Extended Bose–Hubbard model on the triangular lattice at filling 1

Each site of the infinite triangular lattice holds any number of bosons, n = b†b. A site has 6 neighbours.
H = −Σ_⟨ij⟩ K_ij + 4 Σ_⟨ij⟩ n_i n_j + Σ u_i, with K_ij = b_i†b_j + h.c. and u = 30n(n − 1).
Bound e, the lowest energy per site at mean density ⟨n⟩ = 1.

Bounds and percentage ranges are rounded outwards (lower ends down, upper ends up). Gaps and other percentages come from the printed numbers.

Anderson's bound writes H as a sum of overlapping cluster Hamiltonians h, each at least its lowest level. A chemical potential handles the density: replacing u by v = u − 30n shifts e by −30. Each h conserves N = Σ n, so small N can be diagonalized (levels at or near the minimum are rounded down, to certified floors). For the tail of large N, h is bounded by a sum of one-site floors, since ±K_ij ≤ n_i + n_j, and n_i n_j ≥ 0.
A bond has h = −K₁₂ + 4n₁n₂ + (1/6)(v₁ + v₂). On |1, 1⟩, |2, 0⟩ (symmetrized) it is [−6, −2; −2, 0]. For N = 0…3 the lowest levels are 0, −6, −6.6056, 0.789. For whole n the floor is 5n² − 11n ≥ 5n − 12 on each end, so h ≥ 5N − 24, which is at least −4 from N = 4 on. So e ≥ 30 + 3 × (−6.6056) ≥ 10.183.

For the star of bonds around a site, let h be 0.84u − 35.5n at the centre, plus the mean of 0.16u − 14.1n − 3K + 12n n_centre over its 6 neighbours. For N = 0…10 the lowest levels are 0, −35.545, −36.138, −36.631, −37.047, −37.395, −37.679, −37.8921, −36.989, −35.968, −34.845, and none is below −33.623 from there to N = 28. For whole n the floor is 25.2n² − 63.7n ≥ 3n − 41.5 on the centre and 0.8n² − 3.65n ≥ 3n − 13.8 on each of 6 tips, so h ≥ 3N − 124.3, which is at least −37.3 from N = 29 on. The stars add up to H with u replaced by u − 49.6n, so e ≥ 49.6 − 37.8921 ≥ 11.707.

Trial states bound e from above. The best Gutzwiller product of one-site states that was found has n = 1. On-site energy 0, neighbours' interaction 12 and hopping 0 give e ≤ 12.000. Products of clusters of 2 sites, holding 1/6 of the bonds, give 11.965. Those of 3 sites, holding 1/3 of the bonds, give 11.925. Those of 4 sites, holding 5/12 of the bonds, give 11.905. A pair gas starts from n = 1 everywhere, with energy 12. Exciting a bond to (|2, 0⟩ + |0, 2⟩)/√2 costs Δ = 56, with matrix element τ = 2. Let ψ be the square root of a distribution that excites disjoint bonds with weight y² each, y = 0.035. As ψ ≥ 0 and no off-diagonal element of H is positive, other hops can be dropped, and a bond that is excited with probability w adds at most w(Δ − 2τ/y). The monomer–dimer recursion gives w ≥ 0.001208. With 3 bonds per site that adds at most −0.211, so e ≤ 11.789.

In the table, a cluster's bonds first have equal weights within a class, each with its share of its ends. Then each u, n, K_ij and n_i n_j gets its own weight. The chemical potential is optimized for every entry. Sectors up to the listed N are certified one by one, on symmetric states, which hold the lowest level by Perron–Frobenius. A star's rim is the bonds among its tips. An asterisk means that the tail's floor is reached, so a higher N could do better. Gaps from the reweighted bounds to 11.789 are relative to T = 0.414, the size of the retained hopping energy in the pair gas.
clusters | sites | N ≤ | states in the largest sector | e ≥ (equal) | e ≥ (reweighted) | gap | seconds
bonds | 2 | 24 | 13 | 10.183 | 10.183 | 388% | 0.06
triangles | 3 | 7 | 8 | 11.127 | 11.127 | 160% | 0.03
two triangles on one bond | 4 | 10 | 91 | 11.356 | 11.419 | 89% | 0.6
stars | 7 | 28 | 6284 | 11.591 | 11.707 | 20% | 5
stars with their rims | 7 | 21 | 25699 | 11.566 | 11.705* | 20% | 24

Once averaged over the lattice's symmetries, a state has the same ⟨n⟩, ⟨u⟩ and ⟨K⟩ throughout each class, and reweighting exploits that. The optimum of the equally weighted stars has these uncertified averages:
part | averages | its best share of the class's u or K
α: 1 site of degree 6 | ⟨n⟩ = 1.00, ⟨u⟩ = 0.81 | 0.84
β: 6 sites of degree 1 | ⟨n⟩ = 1.00, ⟨u⟩ = 0.20 | 0.16
6 bonds α–β | ⟨K⟩ = 0.29 | 1.00
After reweighting, ⟨u⟩ = 0.42 on sites and ⟨K⟩ = 0.23 on bonds. Leaving the weights of n or of u unoptimized gives 11.661 or 11.591. With all weights free, also making equivalent sites agree on every P(n) up to n = 4 adds nothing visible. At the reweighted optimum (11.707) the 7-site cluster has N = 7. Thus 11.707 ≤ e ≤ 11.789, and the Gutzwiller bound is too high by 50% to 71% of T.

With the hopping scaled by s, using reweighted two triangles on one bond:
s | e ≥ | Gutzwiller e ≤ | its largest |⟨b⟩|
1/4 | 11.969 | 12.000 | 0
1/2 | 11.869 | 12.000 | 0
3/4 | 11.690 (limited by the tail) | 12.000 | 0
5/4 | 11.045 | 12.000 | 0
3/2 | 10.562 | 12.000 | 0
2 | 9.265 | 11.799 | 0.47
As e is concave in s, the true hopping energy at s = 1 is at least (10.562 − 11.789)/0.5 = −2.454 and at most (11.789 − 11.969)/0.75 = −0.24.